Pairing of 48 active spin-½ fermions in momentum shells of a periodic square: quasi-spin bounds

Above six frozen levels, the model keeps five levels at ε = 0, 1, 4, 7, 8 (in model units), with room for Ω = 4, 8, 8, 4, 8 time-reversed pairs. All 48 spin-½ fermions are paired (seniority 0). With p_j pairs in level j, and S₊ = Σ S_j₊ creating a pair in any state,
H = 2 p₂ + 8 p₃ + 14 p₄ + 16 p₅ − G S₊S₋, G = 0.4.
Bound the lowest energy E in this sector.

Bounds are rounded outwards (lower ones down, upper ones up), and the terms that go into them to the safe side. Gaps come from the printed numbers, unless stated otherwise.

The levels are quasi-spins 2, 4, 4, 2, 4, with S_j₊S_j₋ = p_j(Ω_j − p_j + 1). The Fermi sea p = (4, 8, 8, 4, 0) gives E ≤ 136 − 0.4·(4·1 + 8·1 + 8·1 + 4·1) = 126.4. The total quasi-spin is ≤ 16, so its Casimir gives S₊S₋ ≤ 24·9 = 216 and E ≥ 136 − 0.4·216 = 49.6. The state φ that attains 216 fills each level to 3/4, and has energy (3/4)·264 − 86.4 ≤ 111.6.

Schur complement. The state φ draws 24 of 32 places without replacement, so its energy variance is (24·8/31)·[3376/32 − (264/32)²] ≤ 231.88. Orthogonal to φ the quasi-spin is ≤ 15, so S₊S₋ ≤ 23·8 and H ≥ 136 − 0.4·184 = 62.4. The lower root of (111.6 − E)(62.4 − E) = 231.88 gives E ≥ 58.0.

Cauchy–Schwarz. Here the hole ordering S₊S₋ = S₋S₊ + 16 does better. With weights w = 0.09, 0.19, 0.23, 0.18, 0.31 of sum 1, S₋S₊ ≤ Σ S_j₋S_j₊/w_j, so H ≥ Σ f_j(p_j) − 6.4 with convex f_j:
f₁ = −(0.4/0.09)(p + 1)(4 − p), increments −8.9, 0, 8.9, 17.8
f₂ = 2 p − (0.4/0.19)(p + 1)(8 − p), increments −10.6, −6.4, −2.2, 2.0, 6.2, 10.4, 14.6, 18.8
f₃ = 8 p − (0.4/0.23)(p + 1)(8 − p), increments −2.4, 1.0, 4.5, 8.0, 11.5, 15.0, 18.4, 21.9
f₄ = 14 p − (0.4/0.18)(p + 1)(4 − p), increments 9.6, 14.0, 18.4, 22.9
f₅ = 16 p − (0.4/0.31)(p + 1)(8 − p), increments 8.3, 10.8, 13.4, 16.0, 18.6, 21.2, 23.7, 26.3
The 24 smallest increments end at 18.4 (next: 18.4) and give p = (4, 7, 7, 2, 4), so E ≥ 0 − 2.85 + 42.08 + 14.66 + 38.19 − 6.4 ≥ 85.6.

Two-level pieces. Write H as a sum of four pieces, each with one step of the spectrum and a share of G, so that E is at least the sum of their minima. With q pairs above level k, a piece is tridiagonal in q, for two quasi-spins that Perron–Frobenius makes maximal.
k | piece | quasi-spins | q | lowest ≥
1 | 2 q − 0.004 S₊S₋ | 2, 14 | 20 to 24 | 39.25
2 | 6 q − 0.128 S₊S₋ | 6, 10 | 12 to 20 | 53.13
3 | 6 q − 0.2 S₊S₋ | 10, 6 | 4 to 12 | 2.07
4 | 2 q − 0.068 S₊S₋ | 12, 4 | 0 to 8 | −5.28
Piece 1 has diagonal (39.264, 41.304, 43.36, 45.432, 47.52) and off-diagonal −0.004·(√672, √924, √828, √480). Shifted by −39.25, its pivots are 0.0140, 1.29, 4.10, 6.18, 8.3 > 0.
Summing all four, E ≥ 89.1.

Barta. No off-diagonal element of H is positive, so E is at least the least local energy Hψ/ψ of any ψ > 0. With the amplitude Π x_j^p_j on each placement of the 24 pairs, Hψ/ψ = Σ 2ε_j p_j − G[24 + (Σ p_j/x_j)(Σ (Ω_j − p_j) x_j)]. For x = 1, 0.915, 0.662, 0.412, 0.324, the five lowest of the 425 fillings p and the highest are
(4, 8, 0, 4, 8): 200 − 0.4·(24 + 47.144·5.296) ≥ 90.53
(0, 4, 8, 4, 8): 256 − 0.4·(24 + 50.857·7.66) ≥ 90.57
(4, 0, 8, 4, 8): 248 − 0.4·(24 + 50.4847·7.32) ≥ 90.58
(1, 3, 8, 4, 8): 254 − 0.4·(24 + 50.764·7.575) ≥ 90.58
(3, 1, 8, 4, 8): 250 − 0.4·(24 + 50.578·7.405) ≥ 90.58
(0, 8, 8, 4, 4): 200 − 0.4·(24 + 42.883·5.296) ≥ 99.55
So E ≥ 90.53.

The projected BCS state (S₁₊ + 0.9 S₂₊ + 0.61 S₃₊ + 0.35 S₄₊ + 0.29 S₅₊)²⁴|0⟩/24! has a squared norm of about 8.64×10⁻⁵, the t²⁴ coefficient of (1 + t)⁴ (1 + 0.81 t)⁸ (1 + 0.3721 t)⁸ (1 + 0.1225 t)⁴ (1 + 0.0841 t)⁸. It has ⟨p⟩ ≈ 3.71, 7.30, 6.60, 2.39, 4.00 and, from unrounded values, Σ 2ε_j⟨p_j⟩ ≤ 164.8096 and ⟨S₊S₋⟩ ≥ 176.3476, so E ≤ 164.8096 − 0.4·176.3476 ≤ 94.271. Barta's least and greatest local energies Hψ/ψ for a converged ψ > 0 (425 components, 20 ms) give 94.251 ≤ E ≤ 94.252, with ⟨p⟩ ≈ 3.71, 7.30, 6.58, 2.41, 3.99. That upper bound is a gain of 32.148 on the sea, of which this projected state misses 0.059%.

The column G = 0.4 gives the gap from each lower bound above to 94.252, as a share of that gain. The other two use their own gains, and retuned, unrounded bounds.
method | G = 0.1 | G = 0.4 | G = 1.6 | time
Casimir | 2234% | 139% | 23% | <1 ms
Schur | 2296% | 113% | 6.8% | <1 ms
Cauchy–Schwarz | 59% | 27% | 19% | 70 ms
two-level pieces | 268% | 16% | 0.76% | 70 ms
Barta | 193% | 12% | 0.51% | 50 ms